Temple's bound for an excited level of H₄³⁺ as a trapezoid

Nuclei 1,2 (charge 1) are at height z = 0, 1 from the z axis, at azimuths 0° and 180°; nuclei 3,4 (charge 1) are at height z = 2, 2 from the z axis, at azimuths 0° and 180°. They are held fixed. An electron in ℝ³, at distances r₁, …, r₄ from them, has H = −½Δ − 1/r₁ − 1/r₂ − 1/r₃ − 1/r₄ in atomic units. We enclose the lowest level E that transforms like x under C₂v, about the centroid, from a trial function's mean ⟨H⟩ and variance σ².

Bounds are rounded outwards (lower ones down, upper ones up), and gaps come from the printed numbers. Each basis's ⟨H⟩ and Eckart's numerator are rounded up, and ρ and Eckart's denominator down.

The point group C₂v makes the sites within {1,2} and {3,4} equivalent. The distances, which the sums use unrounded, are
site | to 1 | to 2 | to 3 | to 4 | others' charge/distance, summed
1 | 0 | 2 | 2.24 | 3.61 | 1.22
3 | 2.24 | 3.61 | 0 | 4 | 0.975

All trial functions below have E's symmetry. If ρ is at most the next level of that symmetry, then ⟨(H−E)(H−ρ)⟩ ≥ 0, so E ≥ ⟨H⟩ − σ²/(ρ − ⟨H⟩) once ⟨H⟩ < ρ. Birman–Schwinger with N Sturmian shells on each of the 4 sites and a bounded tail certifies these floors under the first three such levels:
N | lowest | second | third | time
2 | −2.06 | −1.89 | −1.20 | 10 ms
4 | −1.61 | −1.26 | −0.773 | 20 ms
6 | −1.56 | −1.15 | −0.724 | 30 ms
8 | −1.55 | −1.13 | −0.716 | 80 ms
12 | −1.54 | −1.11 | −0.713 | 0.6 s
15 | −1.534 | −1.108 | −0.7120 | 2.8 s
So take ρ = −1.11.

As a first trial function u, add up
4e^(−0.15rᵢ²) + 10e^(−0.8rᵢ²) + 4e^(−5rᵢ²) for i = 1, and its negative for i = 2;
2e^(−0.15rᵢ²) + 9e^(−0.8rᵢ²) + 4e^(−5rᵢ²) for i = 3, and its negative for i = 4.
With T = −½Δ and V = T − H, normalized u has ⟨T⟩ = 0.727, ⟨V⟩ = 2.216, ‖Tu‖² = 1.468, 2⟨Tu,Vu⟩ = 5.130 and ⟨V²⟩ = 6.214. So ⟨H⟩ is in [−1.490, −1.489] and σ² = ‖Hu‖² − ⟨H⟩² ≈ 1.468 − 5.130 + 6.214 − 2.218, from unrounded integrals, is at most 0.334, which gives E ≥ −1.490 − 0.334/0.379 ≥ −2.38.

Now give each site Gaussians with exponents 0.015×2.5ʲ, j = 0–32 for s, 0–16 for p, 0–7 for d and 2–5 for f, and keep their combinations of that symmetry; the interval integrals take 4.4 s. Temple uses the Ritz vector, and Lehmann's bound is Temple's maximized over the basis, which grows in j or in angular momentum, whichever gives the smaller σ². The split is the percentage of σ² within 0.1 of a site, from 0.1 to 1, and beyond 1 (uncertified).
basis | size | ⟨H⟩ | σ² ≤ | split | Temple | Lehmann | its gap/(−E)
s, j≤4 | 10 | −1.475 | 0.446 | 39/51/10 | −2.70 | −2.48 | 66%
s, j≤7 | 16 | −1.512 | 0.257 | 78/16/6 | −2.16 | −2.03 | 34%
s, j≤11 | 24 | −1.513 | 0.0747 | 59/19/22 | −1.70 | −1.68 | 11%
s, j≤16 | 34 | −1.5136 | 0.0356 | 14/40/46 | −1.602 | −1.591 | 5.1%
sp, j≤16 | 102 | −1.5315 | 0.00603 | 72/12/16 | −1.546 | −1.546 | 0.95%
sp, j≤21 | 112 | −1.53154 | 0.00224 | 24/33/43 | −1.5369 | −1.5363 | 0.31%
spd, j≤21 | 160 | −1.53190 | 0.000535 | 83/9/8 | −1.5332 | −1.5332 | 0.085%
spd, j≤26 | 170 | −1.531902 | 0.000137 | 34/33/33 | −1.53223 | −1.53220 | 0.019%
spdf, j≤26 | 202 | −1.531911 | 5.89×10⁻⁵ | 79/11/10 | −1.53206 | −1.53204 | 0.0084%
spdf, j≤32 | 214 | −1.5319117 | 1.68×10⁻⁵ | 25/40/35 | −1.531952 | −1.531942 | 0.0020%
In the last row Temple's bound is 1.68×10⁻⁵/0.422 ≈ 4.0×10⁻⁵ under ⟨H⟩, and beats the Sturmian floor −1.534.

Raising the top exponent from 3.4×10⁶ to 3.3×10⁸ divides σ² by 3.9 and lifts Temple's bound by 0.00097, while the unrounded ⟨H⟩ moves by less than 10⁻⁹. A missing cusp costs variance in proportion to (charge × ψ)² at the site. The best ψ has |ψ| = 0.33 at {1,2} and |ψ| = 0.34 at {3,4}, which, counting every site, predicts shares of 49% and 51%; within 0.1 of the sites, the row spd, j≤21 has 48% and 52%.

Leaving out some of the 214 functions moves the two unrounded bounds as follows:
left out | ⟨H⟩ rises by | Lehmann falls by
j>11 | 4.4×10⁻⁶ | 0.093
exponents up to 0.0375 | 8.2×10⁻⁸ | 1.6×10⁻⁷
p | 0.00047 | 0.0079
d | 0.00026 | 0.0026
f | 8.9×10⁻⁶ | 0.00016
those on {1,2} | 0.037 | 0.019
those on {3,4} | 0.037 | 0.023

The second level's floor from N = 2, −1.89, is under E itself and can't serve as ρ. With ρ = −1.26 from N = 4, Temple's last gap would be 6.2×10⁻⁵ in place of 4.0×10⁻⁵. Lehmann's method with two levels under ρ = −0.712 gives E ≥ −1.531927. Its floor for the second level of this symmetry, with the second Ritz value, puts that level in [−1.103852, −1.103828], which is [0.428059, 0.428099] above E. By Eckart's inequality, at most (⟨H⟩ − E)/(ρ − E) ≤ 1.6×10⁻⁵/0.421 ≤ 3.9×10⁻⁵ of the last Ritz vector's squared norm lies outside the true state. Altogether −1.531927 ≤ E ≤ −1.5319117.